# A lower bound from sets of anticommuting Pauli strings: 6 electrons in 4 orbitals of nitryl fluoride

Nitryl fluoride (FNO₂, SMILES F[N+](=O)[O-], with its heavy atoms numbered from the left). It lies in the yz plane. Bond lengths in Å: N–O3, N–O4 1.15. We keep 6 electrons in 4 localized RHF/6-31G orbitals, and freeze the other 26. Filled in the mean field: 1 = πx(N–O3), 2 = p(O3), 3 = p(O4). Empty: 4 = πx*(O3–N–O4). Only the repulsion integrals that round to at least 30 millihartree in size are kept, and the mean field of the others is included in h.

H = Σ h_pq E_pq + ½ Σ (pq|rs) (E_pq E_rs − δ_qr E_ps), where E_pq = a†_p↑ a_q↑ + a†_p↓ a_q↓. It is defined by these rounded integrals, in units of 10 millihartree, with h_pq = h_qp and (pq|rs) = (qp|rs) = (rs|pq). Any others are zero.
h11 = −311, h22 = −312, h33 = −252, h44 = −261, h14 = −20, h23 = −6
(11|11) = 63, (11|22) = 61, (11|33) = 30, (11|44) = 50, (22|22) = 73, (22|33) = 27, (22|44) = 45, (33|33) = 73, (33|44) = 45, (44|44) = 56
(12|12) = 3, (14|14) = 15
(11|14) = 10, (22|14) = 14, (33|14) = −9, (44|14) = −4

Proved bounds are rounded outwards, and the gaps between them come from the printed numbers. Means, estimates and other approximate numbers below are rounded one at a time, so a list of them can miss its exact total in the last digit, and one that shows as zero may just be small. The bounds and gains that are used to compare choices come from unrounded coefficients, so a proof with rounded ones can differ from them. Choices that are combined are tuned again together, so their gains do not simply add.

The aim is to bound the lowest energy E with three up and three down electrons from below, mainly by using which terms of H anticommute.

## Pauli strings

Give each spin orbital a qubit, and write a string as its 4 up qubits, a dot and its 4 down qubits. The Jordan–Wigner mapping turns an occupation into (1 − Z)/2, and a hop a†_p a_q + a†_q a_p into (XZ…ZX + YZ…ZY)/2, running from p to q. With fixed numbers of up and down electrons, exchanging X and Y in a half that has an even number of each, as all of ours do, leaves a string's mean unchanged, and so does exchanging the two halves, in a ground state that is even or odd under reversing all spins. So we may add up the coefficients of such equivalent strings, and later use whichever of them is convenient. Then E is the mean, in that ground state, of
−820.75 + 147.5 ZIII·IIII + 144 IZII·IIII + 113.5 IIZI·IIII + 100.5 IIIZ·IIII + 29 ZZII·IIII + 15 ZIZI·IIII + 17.5 ZIIZ·IIII + 15.75 ZIII·ZIII + 30.5 ZIII·IZII + 15 ZIII·IIZI + 25 ZIII·IIIZ + 13.5 IZZI·IIII + 22.5 IZIZ·IIII + 18.25 IZII·IZII + 13.5 IZII·IIZI + 22.5 IZII·IIIZ + 22.5 IIZZ·IIII + 18.25 IIZI·IIZI + 22.5 IIZI·IIIZ + 14 IIIZ·IIIZ + 9 XZIX·IIII − 14 XIZX·IIII − 24 XZZX·IIII − 10 XZZX·ZIII − 14 XZZX·IZII + 9 XZZX·IIZI + 4 XZZX·IIIZ − 12 IXXI·IIII + 3 XXII·XXII + 15 XZZX·XZZX

Each string P has P² = 1, so 1 ± P = (1 ± P)²/2 is a square. Bounding every string by itself gives E ≥ −820.75 − 934.75 = −1755.5.

## A trial state

H is small enough to diagonalize numerically, so we use the ground state and its energy to choose a short trial state, allowing up to nine configurations and 36 determinants in all. For an upper bound, mix these configurations, where |2220⟩ means a†_1↑ a†_1↓ a†_2↑ a†_2↓ a†_3↑ a†_3↓ acting on the vacuum, and so on:
φ1 = |2220⟩
φ2 = |0222⟩
The determinant |2220⟩ has the energy −2·311 − 2·312 − 2·252 + 63 + 73 + 73 + 4·61 + 4·30 + 4·27 − 2·3 = −1075. By the Slater–Condon rules, the lower triangle of ⟨φi|H + 1075|φj⟩ is
φ1: 0
φ2: 15, 95
Take ψ = 20 φ1 − 3 φ2. Then ⟨ψ|H + 1075|ψ⟩ = −945 and ⟨ψ|ψ⟩ = 409, so E ≤ −1075 − 945/409 ≤ −1077.31.

## Using the numbers of electrons

A term c P wastes |c| + c ⟨P⟩, which we work out, like the later slacks and sums of squares, from unrounded means. In ψ, the strings with only Z waste about 568.6, and the others waste 109.6. But the numbers of electrons are fixed, so
M↑ = 2 + ZIII·IIII + IZII·IIII + IIZI·IIII + IIIZ·IIII
is zero. So we can add ½ (M B + B M) for any B, which is the product M B without the pairs of strings that anticommute. Each string in B adds its coefficient to all its products with a single Z, so it can reduce several of them at once. We can also subtract a product (1 ± P)(1 ± P′) of commuting strings, which is a square, and wastes little if one factor nearly vanishes in ψ. We let B have a constant, each single Z and each hop with a nonzero (pq|rr), and allow every product in which P and P′ are single Z, or are ZZ that share a Z. We expect good multiples to cancel the strings whose signs are wrong for ψ, and to leave large ones with the right sign, as the next step will need those. To find the multiples, we don't use ψ, but look ahead, and tune them for a high bound together with sets of anticommuting strings of any size, with a small penalty on the products. We keep those multiples throughout, though others may suit single strings or pairs better. With multiples that were tuned numerically, together with anticommuting sets, adding
M↑ (−73.75 − 15.25 ZIII·IIII − 13.75 IZII·IIII + 0.25 IIZI·IIII − 2.25 IIIZ·IIII − 15.25 IIII·ZIII − 16 IIII·IZII − 14.5 IIII·IIZI − 11.25 IIII·IIIZ + 7.5 XZZX·IIII + 4.5 IIII·XZZX)
and subtracting
0.5(1 + ZIII·IIII)(1 + IIII·ZIII) + 2.25(1 + IZII·IIII)(1 + IIII·IZII) + 3.75(1 + IIZI·IIII)(1 + IIII·IIZI) + 0.5(1 − ZIII·IZII)(1 − ZIII·IIIZ) + 0.75(1 − ZIII·IIZI)(1 − ZIII·IIIZ) + 4.75(1 + IZIZ·IIII)(1 − IZII·IIZI) + 1.25(1 + IZIZ·IIII)(1 + IZII·IIIZ) + 6(1 − IZII·IIZI)(1 − IZII·IIIZ) + 1.25(1 + IIZZ·IIII)(1 + IIZI·IIIZ)
leaves the constant −1020.25 and these strings.

| string | coefficient | mean in ψ |
| --- | --- | --- |
| ZIII·IIII | 11.75 | −0.96 |
| IZII·IIII | 6.25 | −1.00 |
| IIZI·IIII | 3.75 | −1.00 |
| IIIZ·IIII | −0.25 | 0.96 |
| ZIII·IZII | −0.25 | 0.96 |
| ZIII·IIZI | −14 | 0.96 |
| ZIII·IIIZ | −0.25 | −1.00 |
| IZII·IIZI | −6.25 | 1.00 |
| IIZZ·IIII | 12.5 | −0.96 |
| IIZI·IIIZ | 0.25 | −0.96 |
| IIIZ·IIIZ | 0.25 | 1.00 |
| XZIX·IIII | 16.5 | 0.00 |
| XIZX·IIII | −6.5 | 0.00 |
| XZZX·ZIII | −5.5 | 0.00 |
| XZZX·IZII | −9.5 | 0.00 |
| XZZX·IIZI | 13.5 | 0.00 |
| XZZX·IIIZ | 8.5 | 0.00 |
| IXXI·IIII | −12 | 0.00 |
| XXII·XXII | 3 | 0.00 |
| XZZX·XZZX | 15 | −0.29 |

The products waste about 0.4. Now the strings with only Z waste about 2.7 and the others 85.6, and bounding each by itself gives E ≥ −1020.25 − 145.75 = −1166.

## Pairs of anticommuting strings

Two strings anticommute when the number of places at which they have different letters, neither of them I, is odd. If all the strings in A = Σ c P anticommute with each other, their cross terms cancel and A² = Σ c². So for any r ≥ √(Σ c²), r + A ≥ (r + A)²/2r ≥ 0, and the whole set costs r in place of Σ |c|. We take r to be that root, rounded up. A small term x that joins a large term z then adds only about x²/2z. So we expect a string whose mean is small to do best with a partner that is large and already has the right sign. A large string can be divided among several sets, and it is best divided in proportion to the sizes of its partners.

Searching numerically through the 88 inequivalent pairs for the best bound, and then dropping any that add little, gives these.

| set | r | slack in ψ |
| --- | --- | --- |
| −9.2 ZIII·IIZI + 12.4 XZIX·IIII | 15.45 | 6.65 |
| −4.8 ZIII·IIZI − 6.5 XIZX·IIII | 8.09 | 3.50 |
| 8.35 ZIII·IIII − 9.5 XZZX·IZII | 12.65 | 4.67 |
| 3.4 ZIII·IIII + 3.8 XZZX·IIZI | 5.1 | 1.85 |
| 6.25 IZII·IIII − 4.6 IXXI·IIII | 7.77 | 1.52 |
| 3.75 IIZI·IIII − 2.8 IXXI·IIII | 4.69 | 0.94 |
| −2.2 IZII·IIZI − 1.6 IXXI·IIII | 2.73 | 0.53 |
| 4.1 XZIX·IIII − 3 IXXI·IIII | 5.09 | 5.09 |
| 9.7 XZZX·IIZI + 8.5 IIIZ·XZZX | 12.9 | 12.90 |
| −4.05 IZII·IIZI + 3 YYII·XXII | 5.05 | 1.00 |
| 12.5 IIZZ·IIII + 10.4 XZZX·XZZX | 16.27 | 1.27 |
| −5.5 XZZX·ZIII + 4.6 XZZX·XZZX | 7.18 | 5.83 |

That leaves, outside any set,
−0.25 IIIZ·IIII − 0.25 ZIII·IZII − 0.25 ZIII·IIIZ + 0.25 IIZI·IIIZ + 0.25 IIIZ·IIIZ
whose sizes add up to 1.25, with a slack of about 1.03 in ψ.
Hence E ≥ −1020.25 − 15.45 − 8.09 − 12.65 − 5.1 − 7.77 − 4.69 − 2.73 − 5.09 − 12.9 − 5.05 − 16.27 − 7.18 − 1.25 = −1124.47.

## Larger sets

The same square shows that the means of anticommuting strings obey the uncertainty relation Σ ⟨P⟩² ≤ 1. The bound above, with its best shares, would be reached if each string had the mean −c/r of its set, or ±1 outside any set. A larger set can help only if those means break the relation. Repeat the numerical search, with sets of any size. Its result includes eight larger sets. The table has the three with the largest r, and for comparison four random sets, cut to their three largest strings. The last column is what each would add alone to the pairs' bound (computed, not proved).

| source | strings | means that reach the bound | their sum of squares | the same sum in ψ | gain |
| --- | --- | --- | --- | --- | --- |
| the search | IIZZ·IIII, XZIX·IIII, IXXI·IIII | −0.77, −0.80, 0.59 | 1.59 | 0.91 | 2.4 |
| the search | ZIII·IIZI, XZZX·IIZI, IIII·IXXI, XXII·YYII | 0.59, −0.75, 0.59, −0.59 | 1.62 | 0.91 | 1.1 |
| the search | ZIII·IIII, XZZX·IIIZ, XXII·XXII, XZZX·YZZY | −0.66, −0.66, −0.59, −0.64 | 1.64 | 1.00 | 1.1 |
| random | IIIZ·IIII, XZZX·IIIZ, XZZX·XZZX | 1.00, −0.66, −0.64 | 1.85 | 1.00 | 0.1 |
| random | IIZZ·IIII, XZZX·ZIII, XZZX·XZZX | −0.77, 0.77, −0.64 | 1.59 | 1.00 | 3.1 |
| random | IIIZ·IIIZ, XZIX·IIII, ZIII·XZZX | −1.00, −0.80, 0.77 | 2.24 | 1.00 | 0.7 |
| random | IIIZ·IIIZ, XZZX·IZII, IIIZ·XZZX | −1.00, 0.75, −0.66 | 2.00 | 1.00 | 0.2 |

In full, that search gives these sets.

| set | r | slack in ψ |
| --- | --- | --- |
| 3.75 IIZI·IIII − 0.7 IXXI·IIII | 3.82 | 0.07 |
| 9 IIZZ·IIII + 16.5 XZIX·IIII − 3.6 IXXI·IIII | 19.14 | 10.54 |
| 3.5 IIZZ·IIII − 6.5 XIZX·IIII − 1.4 IXXI·IIII | 7.52 | 4.17 |
| −8.2 ZIII·IIZI + 13.5 XZZX·IIZI − 3 IIII·IXXI + 0.8 XXII·YYII | 16.1 | 8.26 |
| −6.25 IZII·IIZI − 1.2 IXXI·IIII + 0.3 YYII·XXII | 6.38 | 0.13 |
| −5.8 ZIII·IIZI − 9.5 XZZX·IZII − 2.1 IIII·IXXI + 0.6 YYII·YYII | 11.35 | 5.81 |
| −0.25 IIIZ·IIII − 0.3 XZZX·ZIII + 0.3 XZZX·XZZX | 0.5 | 0.17 |
| 4.5 ZIII·IIII − 5.2 XZZX·ZIII + 0.5 YYII·XXII + 5.6 XZZX·XZZX | 8.89 | 2.95 |
| 7.25 ZIII·IIII + 8.5 XZZX·IIIZ + 0.8 XXII·XXII + 9.1 XZZX·YZZY | 14.44 | 4.84 |

That leaves, outside any set,
6.25 IZII·IIII − 0.25 ZIII·IZII − 0.25 ZIII·IIIZ + 0.25 IIZI·IIIZ + 0.25 IIIZ·IIIZ
whose sizes add up to 7.25, with a slack of about 1.02 in ψ.
Hence E ≥ −1020.25 − 3.82 − 19.14 − 7.52 − 16.1 − 6.38 − 11.35 − 0.5 − 8.89 − 14.44 − 7.25 = −1115.64.

## Result

So −1115.64 ≤ E ≤ −1077.31 is proved for this Hamiltonian. The window is 38.33 wide (about 383 millihartree). Diagonalizing in floating point gives E ≈ −1077.49, which isn't part of the proof.